14 spin-polarized electrons in a three-dimensional parabolic dot

N = 14 spin-polarized electrons have H = Σ½(pᵢ² + rᵢ²) + ΣV(rᵢⱼ) on ℝ³, in oscillator units, with V = 10/r for each of 91 pair distances r. This is Hooke's atom with ω = 1/100 in atomic units. E is the ground-state energy.

Bounds are rounded outwards (lower ones down, upper ones up), and the constants in the tangent bound in the safe direction. Gaps come from the printed numbers.

Filling shells gives 1 × 1.5 + 3 × 2.5 + 6 × 3.5 + 4 × 4.5 = 48 for V = 0, of which 46.5 is internal. Keeping fractions x of the internal kinetic energy and y of the trap leaves 46.5√(xy).

Tangent: convexity in r² gives 1/r ≥ 3/(2 × 5.3) − r²/(2 × 5.3³). Over 91 pairs that uses 14 × 10/5.3³ ≤ 0.94038 of the trap, so E ≥ 1.5 + 46.5√0.05962 + 1365/5.3, at least 270.40.

Pairs: give them 0.9 of the kinetic energy and 0.99 of the trap, as 1.8p²/14 + 0.99r²/28 + 10/r each. Its levels are certified to be at least 3.0064 in odd states. So E ≥ 1.5 + 46.5√(0.1 × 0.01) + 91 × 3.0064 ≥ 276.55. Giving them everything, as Hall and Post do, yields 276.71, which is better.

Onsager: centre a countercharge 14 on the centre of mass, ρ = 0, filling a ball of radius 5.3. Its potential is at least 21(1 − ρ²/84.27)/5.3, and its self-energy is 117.6/5.3. Spreading each electron in a ball of radius 5.3/∛14 costs at most 0.9∛14/5.3. As field energy is positive, ΣV + 0.94037 × ½Σρᵢ² ≥ 10 × (33.283 − 5.730) up to rounding, so E ≥ 1.5 + 46.5√0.05963 + 275.530, at least 288.38.

From above, average the C(10, 4) determinants of least quanta at internal frequency Ω. By relative quanta q, with 1/r in units of √(Ω/2π):
q | pairs | ⟨1/r⟩ | product
1 | 49 | 4/3 | 65.333
3 | 35 | 1 | 35.000
5 | 7 | 5/6 | 5.833
The sum is 106.166, so the energy is 1.5 + 23.25(Ω + 1/Ω) + 423.541√Ω, and Ω = 0.22 gives E ≤ 310.96.

Relative to the shift 310.96 − 48, the gaps are 15% for the tangent, 13% for pairs and 8.6% for Onsager, so 288.38 ≤ E ≤ 310.96.

For other N:
N | free | tangent point | tangent bound | radius | Onsager | Ω | upper
7 | 19.5 | 4.3 | 80.98 | 4.3 | 82.25 | 0.29 | 91.54
13 | 43.5 | 5.2 | 238.03 | 5.15 | 252.64 | 0.23 | 273.28
15 | 52.5 | 5.45 | 304.30 | 5.4 | 325.94 | 0.22 | 350.52
28 | 119 | 6.65 | 879.84 | 6.6 | 973.62 | 0.17 | 1025.56